Confining the equilibrium size of ¹Σ⁺ in two electrons on charges 5/4 and 1

Two electrons move in the continuum around fixed point charges: X(1) and X(2) are a distance R apart. In atomic units Ĥ = h₁ + h₂ + 1/r₁₂ + C/R, with h = −∇²/2 − (5/4)/r_X(1) − 1/r_X(2). Here C/R is the centres' exact repulsion, so C is 1.25. The point group is C∞v, of whose rotations about the z axis only multiples of 45° are used to sort the states. E(R) is the lowest level in ¹Σ⁺ (totally symmetric). Where is its minimum?

Bounds are rounded outwards (lower ones down, upper ones up), and each chord's constant term comes from its rounded slope. Gaps and percentages come from the printed numbers, and the gaps are rounded up.

At each size, h is replaced by certified lower bounds on its levels, and 1/r₁₂ by the smaller (Q r₁₂ Q)⁻¹ on a set Q of orbital pairs. That is Bazley's lower bound on E, and it also gives a ρ below the next level. A normalized ψ of K correlated Gaussians gives the upper bound λ, with residual r = (Ĥ − λ)ψ. For a shift c that makes Ĥ + c positive, (Ĥ − E)(Ĥ − ρ)/(Ĥ + c) ≥ 0. This weighted form of Temple's inequality puts E within the gap μ(ρ + c)/(ρ − λ) of λ, for a certified μ ≥ ⟨r|(Ĥ + c)⁻¹|r⟩, rounded up far enough to cover the rounding of λ. An uncertified scan with a small basis locates the well and guides the choice of sizes. At R = 1.35, where ρ = −0.896 and c = 4.375:

K | λ | weighted gap
8 | −1.480 | 0.0203·3.479/0.584 ≤ 0.121
16 | −1.4882 | 0.00403·3.479/0.5922 ≤ 0.0237
32 | −1.48964 | 0.000617·3.479/0.59364 ≤ 0.00362
64 | −1.489867 | 5.56×10⁻⁵·3.479/0.593867 ≤ 0.000326
128 | −1.4898849 | 4.21×10⁻⁶·3.479/0.5938849 ≤ 0.0000247
256 | −1.48988626 | 4.22×10⁻⁷·3.479/0.59388626 ≤ 0.00000248

The well's lowest upper bound is U = −1.48988626, at R = 1.35. Other sizes, each with its own c, can do with fewer Gaussians where they lie well above that:

R | Bazley | ρ | K | λ | weighted gap | best lower bound L | seconds
0.35 | 0.0765 | 1.053 | 8 | 0.129 | 0.0168·6.682/0.924 ≤ 0.122 | 0.0765 | 3.3
0.8 | −1.3591 | −0.567 | 32 | −1.32624 | 0.000463·4.871/0.75924 ≤ 0.00298 | −1.32922 | 3.7
1.13 | −1.5067 | −0.814 | 64 | −1.474377 | 4.50×10⁻⁵·3.78/0.660377 ≤ 0.000258 | −1.474635 | 4.8
1.27 | −1.5191 | −0.871 | 128 | −1.4882053 | 4.52×10⁻⁶·3.645/0.6172053 ≤ 0.0000267 | −1.4882320 | 8.0
1.32 | −1.5198 | −0.888 | 128 | −1.4896705 | 4.16×10⁻⁶·3.666/0.6016705 ≤ 0.0000254 | −1.4896959 | 7.4
1.339 | −1.5196 | −0.893 | 256 | −1.48986077 | 4.41×10⁻⁷·3.674/0.59686077 ≤ 0.00000272 | −1.48986349 | 22
1.345 | −1.5195 | −0.894 | 256 | −1.48988208 | 4.13×10⁻⁷·3.677/0.59588208 ≤ 0.00000255 | −1.48988463 | 21
1.35 | −1.5193 | −0.896 | 256 | −1.48988626 | 4.22×10⁻⁷·3.479/0.59388626 ≤ 0.00000248 | −1.48988874 | 33
1.354 | −1.5191 | −0.896 | 256 | −1.48988086 | 5.13×10⁻⁷·3.481/0.59388086 ≤ 0.00000301 | −1.48988387 | 26
1.361 | −1.5192 | −0.899 | 256 | −1.48985320 | 4.53×10⁻⁷·3.483/0.59085320 ≤ 0.00000268 | −1.48985588 | 28
1.383 | −1.5185 | −0.905 | 128 | −1.4896193 | 4.24×10⁻⁶·3.492/0.5846193 ≤ 0.0000254 | −1.4896447 | 10
1.45 | −1.5153 | −0.920 | 128 | −1.4876993 | 4.66×10⁻⁶·3.518/0.5676993 ≤ 0.0000289 | −1.4877282 | 9.5
1.65 | −1.5020 | −0.958 | 64 | −1.474253 | 6.30×10⁻⁵·3.385/0.516253 ≤ 0.000414 | −1.474667 | 6.0
2.3 | −1.4235 | −1.030 | 32 | −1.40490 | 0.000785·3.127/0.37490 ≤ 0.00655 | −1.41145 | 5.1
4 | −1.3015 | −1.113 | 8 | −1.288 | 0.0180·2.995/0.175 ≤ 0.309 | −1.3015 | 3.0
8 | −1.2819 | −1.059 | 8 | −1.2771 | 0.00840·3.185/0.2181 ≤ 0.1227 | −1.2819 | 4.3

Scaling lengths by R turns R²Ĥ into a kinetic energy plus R times a fixed potential, so R²E is concave and lies above its chords. Between sizes a and b, R²(E − U) is therefore at least its own chord less |U|(R − a)(b − R). Give each size with L > U the reach w = R√((L − U)/|U|), rounded down. By Cauchy–Schwarz, E stays above U between two sizes whose reaches add up to more than the step between them:

R | L − U | w | w + next w, against the step
0.35 | 1.56638626 | 0.358 | 0.62 > 0.45
0.8 | 0.16066626 | 0.262 | 0.376 > 0.33
1.13 | 0.01525126 | 0.114 | 0.1563 > 0.14
1.27 | 0.00165426 | 0.0423 | 0.0572 > 0.05
1.32 | 0.00019036 | 0.0149 | 0.02013 > 0.019
1.339 | 0.00002277 | 0.00523 | 0.00663 > 0.006
1.345 | 0.00000163 | 0.0014 | —
1.35 | −0.00000248 | no reach | —
1.354 | 0.00000239 | 0.00171 | 0.00785 > 0.007
1.361 | 0.00003038 | 0.00614 | 0.02374 > 0.022
1.383 | 0.00024156 | 0.0176 | 0.0727 > 0.067
1.45 | 0.00215806 | 0.0551 | 0.2211 > 0.2
1.65 | 0.01521926 | 0.166 | 0.693 > 0.65
2.3 | 0.07843626 | 0.527 | 1.947 > 1.7
4 | 0.18838626 | 1.42 | 4.4 > 4
8 | 0.20798626 | 2.98 | —

For small R, uniting the centres and dropping the electrons' repulsion (1s², charge 9/4) gives E ≥ −5.0625 + 1.25/R, which is at least −0.90 up to R = 0.3. Its reach there is 0.188, and 0.546 > 0.05 joins it to R = 0.35. Over R ≤ 8, then, E is lowest between R = 1.345 and 1.354 (±0.33%), which proves a local minimum. The chords there, rounded down to R²E ≥ 2.70727296 − 4.01673718R and 2.72035435 − 4.02642710R, keep E above −1.4898921 and −1.4898901, so that minimum is in [−1.4898921, −1.48988626]. Reaching R = 8 from there costs at least 0.20798626. The minimum is between 0.20863626 and 0.2086421 below separated centres with one 1s electron on a charge 5/4 and one 1s electron on a charge 1 (−25/32 − 1/2 = −1.28125), a depth known to ±0.0014%. Bazley's bounds alone first exceed U at R = 0.8 and 2.3, going outwards.